Ground state of 27 particles with the Yukawa repulsion exp(−r)/r on a ring torus

27 identical classical particles lie on the torus (ρ − 1.5)² + z² = 1 (ρ is the distance from the z axis). Each of the 351 pairs adds v = exp(−r)/r, with r the straight-line distance. Enclose the lowest energy E₀ over all configurations.

Bounds are rounded outwards (lower ones down, upper ones up). Gaps come from the printed bounds.

The tangent in r² at r = 3.6 gives v ≥ 0.025046 − 0.001347r² (rounded outwards). All points lie in a ball of squared radius 6.25, so Σ_pairs r² ≤ 4556.25, and E₀ ≥ 2.6. A regular 27-gon at ρ = 2.5 has the distances 0.58, 1.153, 1.71, 2.244, 2.748, 3.214, 3.637, 4.011, 4.33, 4.591, 4.79, 4.924, 4.992. Unrounded, they give v = 0.964, 0.274, 0.106, 0.0473, 0.0233, 0.0125, 0.00724, 0.00452, 0.00304, 0.00221, 0.00174, 0.00148, 0.00136, so E₀ ≤ 39.2.

The best of 600 numerical descents (point group C2), with its particles grouped by place on the meridian, and with distances and energies from the unrounded positions:
particles | ρ | z | azimuths φ (°) | nearest r | Σv within
4 | 1.32 to 1.48 | 0.98 to 1 | 88 167 241 336 | 1.33 to 1.39 | 0.3560
4 | 1.8 to 2.2 | 0.72 to 0.95 | 32 127 203 292 | 1.23 to 1.36 | 0.0898
11 | 2.39 to 2.5 | −0.45 to 0.45 | 0 30 63 97 130 163 193 229 260 293 324 | 1.23 to 1.47 | 2.0772
4 | 1.8 to 2.2 | −0.95 to −0.72 | 66 161 261 350 | 1.23 to 1.36 | 0.0898
4 | 1.32 to 1.48 | −1 to −0.98 | 26 105 217 312 | 1.33 to 1.39 | 0.3560
Pairs between rows add 1.4014 (1 with 2), 1.9518 (1 with 3), 0.4194 (1 with 4), 0.4705 (1 with 5), 2.4861 (2 with 3), 0.3946 (2 with 4), 0.4194 (2 with 5), 2.4861 (3 with 4), 1.9518 (3 with 5), 1.4014 (4 with 5). The total, verified and rounded up, gives E₀ ≤ 16.352.

Let K(x, x′) = Σ_m K_m(s, s′) cos m(φ − φ′), s being the place on the meridian. If each K_m is a positive semidefinite form in a few functions of s, then Σ_ij K, with i = j included, is a sum of squares. Subtracting it and sharing the one-body terms among the pairs gives E₀ ≥ 351 min [v − 2K(x, x′) + W(x) + W(x′)] with W = −K(x, x)/26. With functions adapted to the trial configuration above, a semidefinite program picks K at sampled positions, and the minimum is then bounded rigorously on small cells that cover all positions. Its dual, the relaxed optimum, is a pair distribution that no configuration need have. The table gives its (uncertified) particle count and mean z in zones cut midway between the rows above. Gaps are relative to 27a|v′(a)| = 12.5, with a = 1.33 the median nearest distance.
functions for m = 0, 1, … | relaxed optimum | lower bound | gap | seconds
4 3 2 1 | 1.69 at 0.96, 2.37 at 0.65, 19.04 at ≈0, 2.22 at −0.68, 1.68 at −0.96 | 10.69 | 45% | 6.2
6 4 3 2 2 1 | 2.6 at 0.98, 4.62 at 0.93, 12.27 at 0.01, 4.94 at −0.94, 2.57 at −0.99 | 14.20 | 17% | 6.6
8 7 5 4 4 3 2 1 1 | 3.42 at 0.96, 5.53 at 0.78, 9.17 at −0.01, 5.12 at −0.77, 3.76 at −0.97 | 16.022 | 2.6% | 7.8
12 10 9 7 6 6 5 4 3 2 2 1 | 4 at 0.98, 3.79 at 0.77, 11.15 at 0.02, 4.1 at −0.77, 3.96 at −0.98 | 16.245 | 0.86% | 14
13 12 11 10 9 7 7 6 5 4 3 3 2 1 1 | 3.64 at 0.98, 4.54 at 0.79, 10.37 at 0.02, 4.77 at −0.78, 3.68 at −0.98 | 16.256 | 0.77% | 20

Of the best kernel's gap of 0.096 (with shares from unrounded values), 32% is the trial's Σ_ij K, led by m = 0 (9%), m = 3 (5%), m = 5 (4%) and m = 8 (3%). Passing from sampled positions to whole cells loses 25%, and the rest is pairs above the minimum.

In all, 16.256 ≤ E₀ ≤ 16.352, a gap of 0.77% against the tangent's 110%.